Casimir inequalities for a spin-(½, 3/2, ½) Heisenberg strip with three sites, two triangles and one square per cell

Each cell n ∈ ℤ has spins aₙ, bₙ and cₙ of lengths ½, 3/2 and ½ (ħ = 1), and

H = Σₙ [2 aₙ·bₙ + 3 (aₙ·cₙ + cₙ·aₙ₊₂ + aₙ·bₙ₊₁ + bₙ·aₙ₊₁ + bₙ·bₙ₊₁)].

Bound the ground-state energy per cell, e, in exact rationals by adding angular momenta.

Bounds and percentage ranges are rounded outwards (lower ends down, upper ends up), but a fraction's decimal after ≈ is rounded to the nearest. The gap and percentages come from the printed bounds.

Averaged over n, let x = ⟨aₙ·bₙ⟩, y = ⟨aₙ·cₙ + cₙ·aₙ₊₂⟩/2, z = ⟨aₙ·bₙ₊₁ + bₙ·aₙ₊₁⟩/2 and u = ⟨bₙ·bₙ₊₁⟩, so that e = 2x + 6y + 6z + 3u. A block here is two groups of spins, with one coupling inside each and one between them. The pairs in a group of total length A add up to [A(A + 1) − Σs(s + 1)]/2, and groups of lengths A ≥ B have a scalar product in [−B(A + 1), AB]. A block's lowest level, averaged over its images under the lattice's symmetries, is a linear inequality on the means, and a linear program combines these.

Single bonds give x ≥ −5/4, y ≥ −3/4, z ≥ −5/4 and u ≥ −15/4, so e ≥ −5/2 − 9/2 − 15/2 − 45/4 = −103/4 = −25.75.

Blocks of three spins:
- (b₁ + a₂ + b₂)² ≥ 3/4 (spin ½ or more) puts its three pairs' sum at or above (3/4 − 2×15/4 − 3/4)/2, so x + z + u ≥ −15/4 (the last optimum had −25/4).
- c₁·(a₁ + a₃) ≥ −½×(1 + 1), so y ≥ −1/2 (was −3/4).
- a₂·(b₁ + b₃) ≥ −½×(3 + 1), so z ≥ −1 (was −5/4).
- b₂·(b₁ + b₃) ≥ −3/2×(3 + 1), so u ≥ −3 (was −15/4).
Then e = 2(x + z + u) + 6y + 4z + u ≥ −15/2 − 3 − 4 − 3 = −35/2 = −17.5. An optimal point is x = 1/4, y = −1/2, z = −1, u = −3.

Blocks of four spins:
- With a₂ + b₂ of length 1 or 2, (b₁ + b₃)·(a₂ + b₂) + 2 a₂·b₂ is at least −4 − 5/2 = −13/2 or −8 + 3/2 = −13/2, so x + z + u ≥ −13/4 (was −15/4).
- a₂·(b₁ + c₂ + b₃) ≥ −½×(7/2 + 1), so y + 2z ≥ −9/4 (was −5/2).
- a₃·(c₁ + b₂ + c₃) ≥ −½×(5/2 + 1), so 2y + z ≥ −7/4 (was −2).
- b₂·(b₁ + a₃ + b₃) ≥ −3/2×(7/2 + 1), so z + 2u ≥ −27/4 (was −7).
Then e = 2(x + z + u) + (1/3)(y + 2z) + (17/6)(2y + z) + (1/2)(z + 2u) ≥ −13/2 − 3/4 − 119/24 − 27/8 = −187/12 ≈ −15.5833. An optimal point is x = 7/12, y = −5/12, z = −11/12, u = −35/12.

Blocks of five spins:
- a₃·(c₁ + b₂ + c₃ + b₄) ≥ −½×(4 + 1), so y + z ≥ −5/4 (was −4/3).
Then e = 2(x + z + u) + (y + z) + (5/2)(2y + z) + (1/2)(z + 2u) ≥ −13/2 − 5/4 − 35/8 − 27/8 = −31/2 = −15.5. An optimal point is x = 1/2, y = −1/2, z = −3/4, u = −3. Such blocks of six gain nothing in x, y, z and u alone.

Bring in the uncoupled p = ⟨aₙ·bₙ₊₂ + bₙ·aₙ₊₂⟩/2, q = ⟨aₙ·aₙ₊₂⟩ and r = ⟨bₙ·bₙ₊₂⟩, which must cancel in the end:
- With a₁ + b₁ + a₃ + b₃ of length 0, 1, 2, 3 or 4, 8 b₂·(a₁ + b₁ + a₃ + b₃) + 3 (a₁·b₁ + a₁·a₃ + a₁·b₃ + b₁·a₃ + b₁·b₃ + a₃·b₃) is at least −27/2, −61/2, −81/2, −87/2 or −87/2, so 6x + 16z + 16u + 6p + 3q + 3r ≥ −87/2.
- With b₁ + a₃ + b₃ and a₁ + b₂ of lengths (½, 1), (½, 2), (3/2, 1), (3/2, 2), (5/2, 1), (5/2, 2), (7/2, 1) or (7/2, 2), 28 (a₁ + b₂)·(b₁ + a₃ + b₃) + 8 (b₁·a₃ + b₁·b₃ + a₃·b₃) + 63 a₁·b₂ is at least −547/4, −99/4, −667/4, −387/4, −699/4, −587/4, −699/4 or −699/4, so 36x + 91z + 56u + 36p + 28q + 8r ≥ −699/4.
- With b₁ + b₂ + b₃ of length ½, 3/2, 5/2, 7/2 or 9/2, 5 a₂·(b₁ + b₂ + b₃) + b₁·b₂ + b₁·b₃ + b₂·b₃ is at least −9, −10, −10, −9 or −7, so 5x + 10z + 2u + r ≥ −10.
- With a₁ + b₁ and a₃ + b₃ of lengths (1, 1), (1, 2), (2, 1) or (2, 2), −2 (a₁ + b₁)·(a₃ + b₃) + a₁·b₁ + 2 a₃·b₃ is at least −2 − 5/4 − 5/2 = −23/4, −4 − 5/4 + 3/2 = −15/4, −4 + 3/4 − 5/2 = −23/4 or −8 + 3/4 + 3/2 = −23/4, so 3x − 4p − 2q − 2r ≥ −23/4.
- a₁·a₃ ≤ ½×½, so q ≤ 1/4.
Then e = (187/1010)(6x + 16z + 16u + 6p + 3q + 3r) + (1/2020)(36x + 91z + 56u + 36p + 28q + 8r) + (1/202)(5x + 10z + 2u + r) + (57/202)(3x − 4p − 2q − 2r) + (23/202)y + (1189/404)(2y + z) − (1/202)q ≥ −16269/2020 − 699/8080 − 5/101 − 1311/808 − 23/404 − 8323/1616 − 1/808 = −12137/808 ≈ −15.0210. An optimal point is x = 31/404, y = −1/2, z = −3/4, u = −2067/808, p = 205/808, q = 1/4, r = 451/202.

All two-group blocks of up to six among nine consecutive spins (ordered a₁, b₁, c₁, a₂, …), with 18 unknowns, give e ≥ −15 from 9 inequalities, a separate certificate that is not printed. The uncoupled p, q and r were picked with hindsight, by trying subsets of the means in this program's certificate.

From above, take products of blocks in which two groups at full length are coupled to their least total spin. The projection theorem gives the moments, and a bond between blocks has their product. Periods of 1, 2 and 3 cells were searched.
- Single spins, repeated every two cells: point a₁, b₁, c₂ up and c₁, a₂, b₂ down. Then x = 3/4, y = −1/4, z = −3/4 and u = −9/4, so e ≤ −45/4 = −11.25.
- Pairs: nothing lower was found.
- Up to four spins: nothing lower was found.

Numerically, locally translation-invariant density matrices on 9 spins certify e ≥ −14.323 (2 s for the best cluster tried), and a matrix-product state of bond dimension 32 certifies e ≤ −13.756 (2 s). The gap between the rational bounds −15 (from all two-group blocks) and −45/4 is 3.75, about 27% of |e| ≈ 13.756. By the numerical bounds, the rational lower bound's own error is 18 to 34% of that gap.

The matrix-product state has x = 0.6628, y = −0.3541, z = −0.8222, u = −2.6747, p = 0.6015, q = 0.2082 and r = 1.9815 (uncertified). Its excess over −12137/808, which includes its own error, is the sum of each inequality's slack times its multiplier:

inequality | slack | multiplier | product
6x + 16z + 16u + 6p + 3q + 3r ≥ −87/2 | 1.7045 | 187/1010 | 0.3156
36x + 91z + 56u + 36p + 28q + 8r ≥ −699/4 | 17.3430 | 1/2020 | 0.0086
5x + 10z + 2u + r ≥ −10 | 1.7241 | 1/202 | 0.0085
3x − 4p − 2q − 2r ≥ −23/4 | 0.9530 | 57/202 | 0.2689
y ≥ −1/2 | 0.1459 | 23/202 | 0.0166
2y + z ≥ −7/4 | 0.2196 | 1189/404 | 0.6463
q ≤ 1/4 | 0.0418 | 1/202 | 0.0002

These products, from the rounded means, add up to 1.2647.

With coupling J on the y, z and u bonds, e = 2x + 2Jy + 2Jz + Ju. Keep to coupled pairs. Other blocks then matter too:
- a₁·(b₁ + c₁) ≥ −½×(2 + 1), so x + y ≥ −3/2.
- With b₁ + b₂ of length 0, 1, 2 or 3, 4 a₂·(b₁ + b₂) + b₁·b₂ is at least 0 − 15/4 = −15/4, −4 − 11/4 = −27/4, −6 − 3/4 = −27/4 or −8 + 9/4 = −23/4, so 4x + 4z + u ≥ −27/4.
- a₃·(c₁ + b₃ + c₃) ≥ −½×(5/2 + 1), so x + 2y ≥ −7/4.

J | optimal x, y, z, u | e ≥
0 to 2/3 | −5/4, −1/4, 1/12, −25/12 | −5/2 − (29/12)J
2/3 to 1 | −3/4, −1/2, −5/12, −25/12 | −3/2 − (47/12)J
1 to 2 | −5/12, −1/2, −3/4, −25/12 | −5/6 − (55/12)J
2 to 8 | 1/2, −1/2, −3/4, −3 | 1 − (11/2)J